Hydrogen in a hard sphere with an electric field

In atomic units and without spin, H = ½p² − 1/r + z in the continuum ball r < 3, with ψ = 0 at its wall. Enclose E, the lowest level with L_z = 0. Levels are counted within that sector.

Bounds are rounded outwards (lower ones and floors down, upper ones up). Gaps come from the printed numbers.

Split off U = z, which is at least −3 in the ball. The rest separates, and local energies bound its first levels:
level | orbital | at least | with U = −3
1 | 1s | −0.424 | −3.424
2 | 2p | 0.481 | −2.519
3 | 2s | 1.111 | −1.889
4 | 3d | 1.292 | −1.708
5 | 4f | 2.203 | −0.797
6 | 3p | 2.516 | −0.484
7 | 5g | 3.237 | 0.237
8 | 3s | 3.734 | 0.734

Try f = (3 − r)Y(0, 0), where Y(ℓ, m) are normalized spherical harmonics with Condon–Shortley signs.
  zY(0, 0) = r[(√3/3)Y(1, 0)], and ⟨r⟩ = 3/2.
With ⟨½p²⟩ = 5/9 and ⟨1/r⟩ = 5/6, E ≤ 5/9 − 5/6 ≤ −0.277, and the variance is 1.150. Temple's bound E ≥ ⟨H⟩ − variance/(ρ − ⟨H⟩) needs a floor ρ under level 2 but above ⟨H⟩, and −2.519 is too low.

To raise it, replace U by sU − 3(1 − s), so that every level rises with s. A floor ρ for one level then stays valid at larger s. There, each negative root of (H − ρ)v = μ(H − ρ)²v in a basis gives a floor ρ + 1/μ for one of the levels below (Lehmann). With 105 polynomials, and each s chosen beforehand from their Ritz values:
s | floor used | new floors, from level 1 | seconds, given the matrices
0.15 | 0.734 for level 8 | −2.988, −2.094, −1.433, −1.262, −0.348, −0.041, 0.687 | 0.008
0.35 | 0.687 for level 7 | −2.449, −1.588, −0.836, −0.665, 0.242, 0.535 | 0.005
0.4 | 0.535 for level 6 | −2.322, −1.469, −0.697, −0.511, 0.387 | 0.004
0.65 | 0.387 for level 5 | −1.739, −0.884, −0.057, 0.266 | 0.005
0.75 | 0.266 for level 4 | −1.529, −0.653, 0.179 | 0.005
1 | 0.179 for level 3 | −1.054, −0.075 | 0.004
With ρ = −0.075 as the floor for level 2, the single function f gives about −0.2778 − 1.150/0.2028, so E ≥ −6.0. Three orthogonal functions, each normalized, do better:
function | row of H | row of H² | coefficient
(3 − r)Y(0, 0) | −0.2778, 0.9258, 0 | 1.2275, 0.5401, 0.9258 | 5
r(3 − r)Y(1, 0) | 0.9258, 0.5833, 1.0000 | 0.5401, 3.0710, 2.3333 | −3
r²(3 − r)Y(2, 0) | 0, 1.0000, 1.5000 | 0.9258, 2.3333, 6.4000 | 1
That mixture has ⟨H⟩ ≈ −33.9693/35 ≈ −0.9706, ⟨H²⟩ ≈ 43.7817/35 ≈ 1.2509 and variance 0.309, so −1.32 ≤ E ≤ −0.97.

Lehmann's lower bound is Temple's for the best mixture. Here it and Ritz's upper bound use polynomials in r, x, y and z that vanish at the wall, and Δ ≈ 0.979 is the distance to level 2.
degree | functions | Lehmann from −0.075 | Ritz | gap/Δ | seconds, given the matrices
1 | 1 | −6.0 | −0.2 | 5.9 | 0.003
2 | 3 | −1.40 | −0.86 | 0.55 | 0.003
3 | 6 | −1.12 | −1.01 | 0.11 | 0.003
4 | 10 | −1.0566 | −1.0475 | 0.0093 | 0.006
5 | 15 | −1.05404 | −1.05327 | 7.9e-4 | 0.005
7 | 28 | −1.053898 | −1.053878 | 2.0e-5 | 0.006
9 | 45 | −1.05388191 | −1.05388171 | 2.0e-7 | 0.005
The first floor, −2.519, is below E itself.

The best function has ⟨z⟩ ≈ −1.23 (f has 0), and its largest weights are 0.5347 on Y(0, 0), 0.3705 on Y(1, 0), 0.0843 on Y(2, 0), 0.0098 on Y(3, 0) and 6.8e-4 on Y(4, 0) (uncertified).

Scaling the applied field:
factor | steps in s | level 2's floor before | after | lower | upper
0.1 | 1 | 0.181 | 0.469 | −0.42994 | −0.42993
0.3 | 2 | −0.419 | 0.315 | −0.47840 | −0.47839
0.7 | 4 | −1.619 | 0.131 | −0.73164 | −0.73163
1 | 6 | −2.519 | −0.075 | −1.05389 | −1.05388
1.3 | 7 | −3.419 | −0.295 | −1.46038 | −1.46037